Closed-form bounds for a C₂₃H₁₇ radical with four hexagons in the Hubbard model

The molecule is C₂₃H₁₇, with the SMILES [CH2]c1ccc2c(C=Cc3ccccc3)cc3ccccc3c2c1. Its 23 carbons, numbered in that order, have one π orbital each, and the 26 bonds are 1–2–…–14, 15–16–…–23, 2–23, 5–22, 6–15, 9–14 and 16–21. The Hamiltonian is H = −t Σ hᵢⱼ + U Σ nᵢ↑nᵢ↓, where hᵢⱼ = Σσ (c†ᵢσ cⱼσ + h.c.) hops along a bond. Here t = 1 and U = 12, so energies are in units of t.

We bracket E₀, the lowest energy of this finite lattice model with 23 π electrons, from the bond graph and its spectrum. Working figures are rounded, while bounds come from interval arithmetic.

Bounds are rounded outwards (lower ones down, upper ones up), and working figures to the nearest. Gaps and percentages come from the printed bounds.

The graph is bipartite, with the 12 atoms 1, 3, 5, 7, 9, 11, 13, 15, 17, 19, 21 and 23 on one sublattice and 11 on the other, so by Lieb's theorem the ground state has spin 1/2. Its adjacency matrix A has one zero eigenvalue, and the others are ±x, where y = x² solves y¹¹ − 26y¹⁰ + 289y⁹ − … − 196 = 0. So x = 2.48896, 2.15023, 2.01040, 1.79810, 1.41421, 1.32207, 1.22508, 1, 0.93449, 0.76909 and 0.43958. Dropping the repulsion gives E₀ ≥ −2Σx ≥ −31.105.

At half filling the repulsion equals 6Σ(nᵢ − 1)². Give each atom all of its repulsion and half of each hop. Its d neighbours act as one orbital with hopping √d/2, so that star's lowest energy is 3 − √(9 + d). With one of degree 1, 15 of degree 2 and seven of degree 3, E₀ ≥ −0.1623 − 15×0.3167 − 7×0.4642 = −8.1622.

Langer and Mattis's bound splits H − 69 by spin, into two copies of Tσ + 3Σsᵢ(nᵢσ − ½), where Tσ is one spin's hopping and sᵢ = 2nᵢ,−σ − 1 = ±1 is conserved. With s the diagonal matrix of those signs, each is at least −½tr√(A² + 9 − 3(As + sA)). Changing sign on one sublattice reverses only the last term, so by concavity it can be dropped:
E₀ ≥ 69 − tr√(A² + 9) ≈ 69 − 2(3.8981 + 3.6910 + 3.6113 + 3.4976 + 3.3166 + 3.2784 + 3.2405 + 3.1623 + 3.1422 + 3.0970 + 3.0320) − 3 = −7.9340, and the certified bound is E₀ ≥ −7.935.

For upper bounds, let the two spins fill the negative levels of −A with opposite staggered potentials ±Δ. At Δ = 5.8, with ω = √(x² + Δ²), each eigenvalue ±x contributes −x²/ω to the hopping energy and Δ/ω to the total staggered moment.

x | eigenvalues | ω | x²/ω | Δ/ω
2.48896 | 2 | 6.31149 | 0.98153 | 0.91896
2.15023 | 2 | 6.18575 | 0.74744 | 0.93764
2.01040 | 2 | 6.13854 | 0.65842 | 0.94485
1.79810 | 2 | 6.07233 | 0.53244 | 0.95515
1.41421 | 2 | 5.96992 | 0.33501 | 0.97154
1.32207 | 2 | 5.94877 | 0.29382 | 0.97499
1.22508 | 2 | 5.92797 | 0.25318 | 0.97841
1.00000 | 2 | 5.88558 | 0.16991 | 0.98546
0.93449 | 2 | 5.87480 | 0.14865 | 0.98727
0.76909 | 2 | 5.85077 | 0.10110 | 0.99132
0.43958 | 2 | 5.81663 | 0.03322 | 0.99714
0.00000 | 1 | 5.80000 | 0.00000 | 1.00000

The hopping energy is −8.50944, and the moment per atom is m = 0.968933. Each atom's double occupancy is (1 − mᵢ²)/4, and uneven moments only lower the total, so this spin-density wave's repulsion is at most 69(1 − m²) ≈ 4.22065, and E₀ ≤ −4.288. A self-consistent unrestricted determinant reaches −4.292, with |n↑ − n↓| = 0.99 (1), 0.97 (3, 4, 7, 8, 10, 11, 12, 13, 14, 15, 17, 18, 19, 20, 23) and 0.96 (2, 5, 6, 9, 16, 21, 22) on the atoms in brackets.

A product of singlets puts the six-electron ground state on the hexagons {2, 3, 4, 5, 22, 23}, {9, 10, 11, 12, 13, 14} and {16, 17, 18, 19, 20, 21} (at most −1.3998 each) and the two-electron one on 6–15 and 7–8 (6 − √40 = −0.3246 each), and leaves one electron on atom 1. The other six bonds average to zero, so E₀ ≤ −4.848.

With the product of singlets, −7.935 ≤ E₀ ≤ −4.848, a gap of 64% of that state's binding energy from separate atoms. Redoing the closed-form constructions at other U gives:

U | E₀ ≥ | ≤ spin-density wave | ≤ product of singlets | gap to the best of these
0.5 | −28.508 | −28.234 | −25.356 | 0.97%
1 | −26.204 | −25.372 | −22.926 | 3.3%
2 | −22.364 | −19.732 | −18.700 | 13%
4 | −16.929 | −11.951 | −12.662 | 34%
8 | −10.963 | −6.353 | −7.088 | 55%
16 | −6.164 | −3.230 | −3.673 | 68%